Exactly solvable pieces for the spin-1 Heisenberg model on the triangle-decorated Shastry–Sutherland lattice, J = (1, 1, 1, 1, 1)

Spins 1 sit on the infinite Shastry–Sutherland lattice with an extra site joined to both ends of every bond. Its 2D cell has 14 sites (A1 to A4, B1 to B8, C1, C2), and A2(0,1) is A2 shifted by (0,1) cells. Each cell's 30 bonds form five symmetry classes:
class 1, J₁ = 1: A1–A2, A1–A2(0,1), A1–A3, A1–A3(−1,0), A2–A4, A2–A4(−1,0), A3–A4, A3–A4(0,1) (original bonds, making a connected net)
class 2, J₂ = 1: A1–B2, A1–B3, A2–B1, A2–B5, A3–B7, A3–B8, A4–B4(1,0), A4–B6 (making three-site paths)
class 3, J₃ = 1: A1–B5, A1–B8, A2–B3(0,−1), A2–B4, A3–B2(1,0), A3–B6(0,1), A4–B1, A4–B7 (making three-site paths)
class 4, J₄ = 1: A1–A4(−1,1), A2–A3 (original bonds, making dimers)
class 5, J₅ = 1: A1–C2, A2–C1, A3–C1, A4–C2(1,−1) (making three-site paths)
H = Σ J Sᵢ·Sⱼ counts each bond once, with ħ = 1. Bound the ground-state energy per site, e.

Decimal bounds are rounded outwards (lower ones down, upper ones up). Gaps and percentages come from the printed numbers.

Let cₖ be the mean of ⟨S·S⟩ over class k. The classes have 4/7, 4/7, 4/7, 1/7 and 2/7 bonds per site, so e = (4/7)c₁ + (4/7)c₂ + (4/7)c₃ + (1/7)c₄ + (2/7)c₅. An operator inequality on a small piece, averaged over its symmetry copies, constrains c₁, c₂, c₃, c₄ and c₅ in any state. Minimizing e under such constraints gives a lower bound. A piece's sites are numbered as listed, and a sum of spins shares its letter with its quantum number.

Single bonds allow −2 ≤ c₁, c₂, c₃, c₄, c₅ ≤ 1, so e ≥ −30/7, with the optimum c = (−2, −2, −2, −2, −2).

Stars.
(a) On the six-arm star {A1, B2, B3, B5, B8, C2, A4(−1,1)}, K = S₂+…+S₇ and T = S₁+K give S₁·K = (1/2)T(T+1) − (1/2)K(K+1) − 1, with minimum −7 at (K, T) = (6, 5) (next −6 at (5, 4), then −5 at (4, 3)). Its bonds 1–2, 1–3 (class 2), 1–4, 1–5 (class 3), 1–7 (class 4) and 1–6 (class 5) give 2c₂ + 2c₃ + c₄ + c₅ ≥ −7, which the last optimum's −12 violates.
(b) On the nine-arm star {A1, A2, A3, B2, B3, B5, B8, C2, A2(0,1), A3(−1,0)}, K = S₂+…+S₁₀ and T = S₁+K give S₁·K = (1/2)T(T+1) − (1/2)K(K+1) − 1, with minimum −10 at (K, T) = (9, 8) (next −9 at (8, 7), then −8 at (7, 6)). Its bonds 1–2, 1–3, 1–9, 1–10 (class 1), 1–4, 1–5 (class 2), 1–6, 1–7 (class 3) and 1–8 (class 5) give 4c₁ + 2c₂ + 2c₃ + c₅ ≥ −10, which the last optimum's −18 violates.
By (a) and (b), e = (1/7)(2c₂ + 2c₃ + c₄ + c₅) + (1/7)(4c₁ + 2c₂ + 2c₃ + c₅) ≥ −1 − 10/7 = −17/7, now at c = (−1, −1, −3/2, −1, −1).

Simplices.
(c) On the triangle {A1, C2, A4(−1,1)}, T = S₁+S₂+S₃ gives S₁·S₂ + S₁·S₃ + S₂·S₃ = (1/2)T(T+1) − 3, with minimum −3 at T = 0 (next −2 at 1, then 0 at 2). Its bonds 1–3 (class 4) and 1–2, 2–3 (class 5) give c₄ + 2c₅ ≥ −3, which the last optimum's −3 just meets.
(d) The triangle {A1, A2, B5} has the levels of (c). Its bonds 1–2 (class 1), 2–3 (class 2) and 1–3 (class 3) give c₁ + c₂ + c₃ ≥ −3, which the last optimum's −7/2 violates.
By (c) and (d), e = (1/7)(c₄ + 2c₅) + (4/7)(c₁ + c₂ + c₃) ≥ −3/7 − 12/7 = −15/7, now at c = (−3/4, −1, −5/4, −3/2, −3/4).

Complete multipartite pieces gain nothing, as c = (−3/4, −1, −5/4, −3/2, −3/4) still satisfies all 4 inequalities kept for these pieces, which aren't listed here.

Pieces with weighted inner bonds.
(e) On the bow tie {A1, A2, B5, C2, A4(−1,1)}, K = S₂+S₃, L = S₄+S₅, M = K+L and T = S₁+M give S₁·M + S₄·S₅ + S₂·S₃ = (1/2)T(T+1) − (1/2)M(M+1) + (1/2)L(L+1) + (1/2)K(K+1) − 5, with minimum −5 at (K, L, M, T) = (0, 1, 1, 0) and (1, 1, 2, 1) (next −4), up to swapping like groups of sites. Its bonds 1–2 (class 1), 2–3 (class 2), 1–3 (class 3), 1–5 (class 4) and 1–4, 4–5 (class 5) give c₁ + c₂ + c₃ + c₄ + 2c₅ ≥ −5, which the last optimum's −6 violates.
(f) On the four-triangle windmill {A1, A2, B5, A3, B8, B2, A3(−1,0), B3, A2(0,1)}, K = S₂+S₃, L = S₄+S₅, M = S₆+S₇, N = S₈+S₉, P = K+L+M+N and T = S₁+P give S₁·P + S₈·S₉ + S₆·S₇ + S₄·S₅ + S₂·S₃ = (1/2)T(T+1) − (1/2)P(P+1) + (1/2)N(N+1) + (1/2)M(M+1) + (1/2)L(L+1) + (1/2)K(K+1) − 9, with minimum −9 at (K, L, M, N, P, T) = (0, 0, 0, 1, 1, 0), (0, 0, 1, 1, 2, 1), (0, 1, 1, 1, 3, 2) and (1, 1, 1, 1, 4, 3) (next −8), up to swapping like groups of sites. Its four class-1, four class-2 and four class-3 bonds give 4c₁ + 4c₂ + 4c₃ ≥ −9, which the last optimum's −12 violates.
By (e) and (f), e = (1/7)(c₁ + c₂ + c₃ + c₄ + 2c₅) + (3/28)(4c₁ + 4c₂ + 4c₃) ≥ −5/7 − 27/28 = −47/28, now at c = (−1/8, −9/8, −1, −1/2, −9/8).

Trial states give upper bounds.
Point the spins in a plane, with A1 at 0°, A2 at 120°, A3 at 240°, A4 at 0°, B1 at 240°, B2 at 120°, B3 at 120°, B4 at 240°, B5 at 240°, B6 at 240°, B7 at 120°, B8 at 120°, C1 at 0°, C2 at 240°, and turn them by 0° and 120° per cell along the two axes. Then c₁ = cos 120°, c₂ = cos 120°, c₃ = cos 120°, c₄ = cos 120° and c₅ = cos 120°, so e ≤ −15/14 < −1.0714.
Put A4, B2, B3, B5, B8 and C1 down and A1, A2, A3, B1, B4, B6, B7 and C2 up in every cell. Then 4 of 8, 6 of 8, 6 of 8, 1 of 2 and 3 of 4 bonds are antiparallel, so c = (0, −1/2, −1/2, 0, −1/2) and e ≤ −5/7 < −0.7142.
On each antiparallel bond of class 2, 3 or 5, with i up and j down, now apply exp(−2iθ SˣᵢSʸⱼ), and write s = sin θ, u = cos θ. These gates commute, and a partner of spin S shortens a site's mean spin by u^(2S). Summing 2S over a site's partners gives m = 8 (A1), 6 (A2, A3), 10 (A4), 2 (B1, B4, B6, B7, C2) and 4 (B2, B3, B5, B8, C1). With g = uᵐ⁻¹, a gated bond's ⟨S·S⟩ is multiplied by gᵢgⱼ + s(gᵢ + gⱼ), and any other's by u^(2S) for each partner that its ends don't share:
  c₁ = (1/2)u¹⁰ − (1/2)u¹⁶
  c₂ = −(1/2)u¹⁰ − (1/4)su − (1/2)su³ − (1/4)su⁵ − (1/4)su⁷ − (1/4)su⁹
  c₃ = −(1/2)u¹⁰ − (1/4)su − (1/2)su³ − (1/4)su⁵ − (1/4)su⁷ − (1/4)su⁹
  c₄ = (1/2)u⁸ − (1/2)u¹⁸
  c₅ = −(1/2)u⁸ − (1/4)su − (1/2)su³ − (1/2)su⁵ − (1/4)su⁹
At s = 0.22, c ≈ (0.05395, −0.68474, −0.68474, 0.09007, −0.70693) and e ≤ −0.9408.
Or isolate the three-arm stars {A1, B2, B3, C2} and {A3, B7, B8, C1} and the two-arm stars {A2, B4, B5} and {A4, B1, B6}, repeated in every cell. Rotation-averaged ground states make all other bonds vanish. On {A1, B2, B3, C2}, K = S₂+S₃+S₄ and T = S₁+K give S₁·K = (1/2)T(T+1) − (1/2)K(K+1) − 1, with minimum −4 at (K, T) = (3, 2). On {A2, B4, B5}, K = S₂+S₃ and T = S₁+K give S₁·K = (1/2)T(T+1) − (1/2)K(K+1) − 1, with minimum −3 at (K, T) = (2, 1). So e ≤ (−2 × 4 − 2 × 3)/14 = −1.

Each row keeps the pieces above it, except in the last column. Gaps run from the exact fractions above to the −15/14 of the coplanar state, relative to its magnitude.
pieces added | inequalities kept for these pieces (the strongest for each left side) | e ≥ | gap | e ≥ from these and single bonds
single bonds | 10 | −4.2858 | 300% | −4.2858
stars | 78 | −2.4286 | 127% | −2.4286
simplices | 3 | −2.1429 | 100% | −2.1429
complete multipartite pieces | 4 | −2.1429 | 100% | −3.5715
pieces with weighted inner bonds | 522 | −1.6786 | 57% | −1.6786
The last column also rests on:
  c₁ + c₂ + c₃ + c₄ ≥ −6, from equal weights on the square {A1, A2, A3, B5} (opposite corners first)
  4c₁ + 2c₅ ≥ −8, from equal weights on the complete bipartite graph of 2 + 3 sites {A1, A4(−1,1), C2, A2(0,1), A3(−1,0)}
  for complete multipartite pieces, e = (3/7)c₂ + (3/7)c₃ + (1/14)c₅ + (1/7)(c₁ + c₂ + c₃ + c₄) + (3/28)(4c₁ + 2c₅) ≥ −6/7 − 6/7 − 1/7 − 6/7 − 6/7 = −25/7
Of the inequalities kept in all rows together, 599 aren't printed above, as no bound in the table needs them.

So −1.6786 ≤ e ≤ −1.0714. The coplanar state, with c = (−1/2, −1/2, −1/2, −1/2, −1/2), leaves slack 2 in (e) and 3 in (f). Multiplied by 1/7 and 3/28, that is 47% and 53% of the gap of 17/28.